The monomer–dimer gas on the square-centred square–octagon lattice with two types of bond

The infinite square-centred square–octagon lattice has sites A to E in each cell (r₁,r₂). With a bare letter meaning cell 0, the bonds of type 1 are the translates of A–B, A–C, A–D, B–C, B–E, C–D, C–E and D–E; those of type 2 are the translates of A–E(0,−1) and B–D(−1,0). Dimers cover bonds, no two sharing a site, with activity z on type 1 and 2z on type 2, where z = 1. Bound the pressure p = lim (ln Z)/N per site.

Bounds are rounded outwards (lower ones down, upper ones up). Gaps and percentages come from the printed numbers.

By Heilmann–Lieb the matching polynomial's roots are real, with squares x ≤ 4×4 = 16, as a path continues along bonds of total weight at most 4. So p is the mean of g(x) = ½ ln(1 + x), whose derivatives alternate in sign. By Godsil, ⟨xᵏ⟩ counts closed walks of length 2k on the tree of self-avoiding paths, each outward step weighted by its activity over z.

From A, B, D or E, the paths of 1, 2, … steps weigh 5, 17, 56, 172, 530, and the closed walks of 2, 4, … steps 5, 5² + 2×4 + 3 + 2×3 = 42, 5³ + 2×5×17 + 2×4² + 3² + 2×3² + 56 = 410, then 4296 and 46884.
From C, the paths of 1, 2, … steps weigh 4, 16, 48, 160, 512, and the closed walks of 2, 4, … steps 4, 4² + 4×4 = 32, 4³ + 2×4×16 + 4×4² + 48 = 304, then 3120 and 33488.
With four rings of 3 bonds per cell, of total weight 4, the mean first departs from that on the tree of all non-reversing paths at k = 3: 1968/5 − 6×4/5 = 1944/5.

For k = 0, 1, …, the moments mₖ = ⟨xᵏ⟩ begin 1, 24/5, 40, 1944/5, 20304/5, 221024/5, 2471792/5, 28176032/5. The means of (16 − x)xᵏ begin 56/5, 184/5, 1256/5, 2160, 20768, 1064592/5.

A Gauss, Radau or Lobatto rule replaces the spectrum by a few weighted nodes with the same moments up to order K, fixing none, one or both ends of x's range as nodes. The others are the roots of a polynomial that is orthogonal under the weight which vanishes at those ends. The rule integrates a Hermite interpolant of g, whose remainder has one sign, so rules with a node at 0 give lower bounds and the others upper bounds.
K = 1: Lobatto gives (7/10) g(0) + (3/10) g(16), so p ≥ 0.424.
   Gauss gives g(24/5), so p ≤ 0.879.
K = 2: Radau gives (53/125) g(0) + (72/125) g(25/3), so p ≥ 0.643.
   Radau gives (392/445) g(23/7) + (53/445) g(16) ≈ 0.641 + 0.169, so p ≤ 0.810.
K = 3: Lobatto gives (57/157) g(0) + 0.58765 g(157/23) + (52/1055) g(16) ≈ 0 + 0.6045 + 0.0698, so p ≥ 0.674.
   Gauss, from the roots of 53x² − 615x + 832, gives 0.6182 g(1.564) + 0.3818 g(10.04) ≈ 0.2910 + 0.4585, so p ≤ 0.750.
K = 4: Radau, from the roots of 104x² − 1539x + 4401, gives 0.2667 g(0) + 0.4554 g(3.874) + 0.2779 g(10.92) ≈ 0 + 0.361 + 0.344, so p ≥ 0.705.
   Radau, from the roots of 570x² − 5839x + 6401, gives 0.5596 g(1.248) + 0.4205 g(8.995) + 0.01993 g(16) ≈ 0.227 + 0.484 + 0.028, so p ≤ 0.739.
K = 5: Lobatto, from the roots of 6401x² − 86590x + 215360, gives 0.2419 g(0) + 0.4327 g(3.285) + 0.3176 g(10.24) + 0.007848 g(16) ≈ 0 + 0.315 + 0.384 + 0.011, so p ≥ 0.710.
   Gauss, from the roots of 5869x³ − 105590x² + 465816x − 294184, gives 0.4382 g(0.7555) + 0.3471 g(5.804) + 0.2147 g(11.43) ≈ 0.123 + 0.333 + 0.271, so p ≤ 0.727.
K = 6: Radau, from the roots of 36773x³ − 783542x² + 4723314x − 7004006, gives 0.1965 g(0) + 0.3602 g(2.207) + 0.2732 g(7.332) + 0.1701 g(11.77) ≈ 0 + 0.2099 + 0.2896 + 0.2166, so p ≥ 0.7161.
   Radau, from the roots of 520907x³ − 8703310x² + 34496806x − 18604474, gives 0.404629 g(0.63812) + 0.341657 g(5.1040) + 0.250578 g(10.966) + 0.00313588 g(16) ≈ 0.0999 + 0.3090 + 0.3110 + 0.0044, so p ≤ 0.7243.

Gaps are relative to the last row's midpoint, p ≈ 0.720, and some odd K are skipped.
K | p ≥ | p ≤ | gap/p
6 | 0.7161 | 0.7243 | 1.1%
7 | 0.7172 | 0.7215 | 0.60%
8 | 0.7187 | 0.7209 | 0.31%
10 | 0.71942 | 0.72000 | 0.081%
12 | 0.71959 | 0.71977 | 0.025%
14 | 0.719649 | 0.719697 | 0.0067%
15 | 0.719655 | 0.719681 | 0.0036%
These rules and 15 exact moments took 0.4 s. The Mayer series begins 12/5 − 10 + 324/5 − 2538/5 ≈ −450.4, with growing terms. Over a range of z, K = 8 gives:
z | p ≥ | p ≤
1/4 | 0.338132 | 0.338153
1/2 | 0.50902 | 0.50932
1 | 0.7187 | 0.7209
2 | 0.9596 | 0.9686
4 | 1.222 | 1.248
10 | 1.589 | 1.654

The covered share of the sites is ρ = ⟨zx/(1 + zx)⟩. Its derivatives in x alternate too, and the rules without the top node are Padé approximants. These are the first few.
ρ ≤ 24z/(5 + 24z) ≤ 0.8276
ρ ≥ 72z/(15 + 125z) ≥ 0.5142
ρ ≤ (1272z + 4160z²)/(265 + 3075z + 4160z²) ≤ 0.7243
ρ ≥ (2496z + 16136z²)/(520 + 7695z + 22005z²) ≥ 0.6165
ρ ≤ (140856z + 1360360z² + 1470920z³)/(29345 + 527950z + 2329080z² + 1470920z³) ≤ 0.6822
K = 15 gives 0.65890 ≤ ρ ≤ 0.65913. The Bethe approximation, which ignores rings, gives p ≈ 0.7225, and that lies 0.39% of p above the upper bound.